Three proposed lower bounds for 7 spin-polarized electrons in a 3D trap

In the 3D continuum and in oscillator units, 7 spin-polarized electrons have H = Σ (pᵢ² + rᵢ²)/2 + Σ 6/rᵢⱼ, with 21 pairs. E is the lowest energy.
Test these claims.
(a) Keep 0.2 of the trap with the kinetic energy, which scales the energy without repulsion, 39/2, and 0.8 with the repulsion, for a classical minimum: E ≥ (39/2)·√0.2 + 0.8^(1/3)·189/42^(1/3).
(b) Add a neutralizing ball of radius 3.8. The field's energy is positive, so Σ 1/rᵢⱼ ≥ 0.9·7²/3.8 − Σ rᵢⱼ²/(2·3.8³), and E ≥ 3/2 + 18·√(1 − 42/3.8³) + 264.6/3.8.
(c) Use 1/r ≥ 3/(2·3.8) − r²/(2·3.8³). Each electron's 6 partners reduce its spring constant by 36/3.8³, and the terms rᵢ·rⱼ average to zero, so E ≥ (39/2)·√(1 − 36/3.8³) + 189/3.8.

Final and intermediate bounds are rounded outwards (lower ones down, upper ones up) unless marked otherwise, with their coefficients rounded in the safe direction. Gaps come from the printed bounds.

1. A determinant. Fill the unit oscillator's orbitals, labelled by Cartesian quanta: (0,0,0) (1,0,0) (0,1,0) (0,0,1) (1,1,0) (1,0,1) (0,1,1) for all spins parallel. The pair distribution follows from the form factors ⟨a|e^(ik·r)|b⟩, quoted without e^(−x/2), where x = k²/2. Each mode contributes the Laguerre polynomial Lₙ(y) on the diagonal, and the squared modulus (m!/n!)y^(n−m)[Lₘ^(n−m)(y)]² between m < n quanta, with y half the square of that component of k.
Averaged over directions, the square of the diagonal form factors' sum is 49 − 42x + 11.8x² − 1.2x³ + x⁴/21.
Exchange removes the sum of all squared moduli, 7 + 2.2x² − 2x³/35 + x⁴/21.
Halving the rest, Σ⟨e^(ik·rᵢⱼ)⟩ = (21 − 21x + 4.8x² − 4x³/7)e^(−x). By Fourier transformation, xʲe^(−x) adds to ⟨rˢ⟩ the Gaussian's value times (−s/2)(1 − s/2)…(j − 1 − s/2).
In Σ⟨1/rᵢⱼ⟩ the powers of x count as 1, 1/2, 3/4, 15/8 times √(2/π), which gives (21 − 21/2 + 3.6 − 15/14)·√(2/π) ≤ 10.396.
No particle can lose a quantum, so the centre of mass is in its ground state, and the relative motion has the oscillator energy 9 + 9 = 18, half of it kinetic.

2. The upper bound. Stretching only the relative coordinates by t gives ⟨H⟩ ≤ 3/2 + 9/t² + 9t² + 62.376/t. At t = 1.6, E ≤ 67.05.

3. A bound that holds. 1/r is convex in r², so 1/r ≥ 3/(2d) − r²/(2d³) for any d > 0, which leaves a solvable oscillator. The sum of rᵢⱼ² is the particle number times the sum of squared distances from the centre of mass, so only the relative modes soften, to a frequency Ω. Here Ω² = 1 − 42/d³ and the constant is 189/d. Filling shells, the relative modes give at least 18Ω. At and near the optimized d:
d = 3.7: Ω = √(1 − 42/3.7³) ≥ 0.4133 and E ≥ 3/2 + 18·0.4133 + 189/3.7 ≥ 60.02
d = 4.7: Ω = √(1 − 42/4.7³) ≥ 0.7716 and E ≥ 3/2 + 18·0.7716 + 189/4.7 ≥ 55.60

4. The claims.
(a) comes to 59.19 (rounded down), and is sound. The trap is at least Σ rᵢⱼ²/14, and each of the 21 terms 0.8r²/14 + 6/r is bounded by its own minimum.
(b) comes to 79.84 (rounded down), and is false: the trial state lies at least 12.79 below it. The field's energy includes each electron's own, which has to be made finite by smearing and then subtracted. With balls, that takes off at least 0.9·7^(4/3)/3.8.
(c) comes to about 61.17, which the bounds here don't decide. The argument fails. Σ rᵢ·rⱼ over pairs can be as low as −Σ rᵢ²/2, which replaces 6 by 7 for the relative modes.

Result: 60.02 ≤ E ≤ 67.05. Relative to the trial energy's rise above the free level, 67.05 − 39/2 = 47.55, the gaps are 14.8% (tangent) and 16.5% (claim (a)).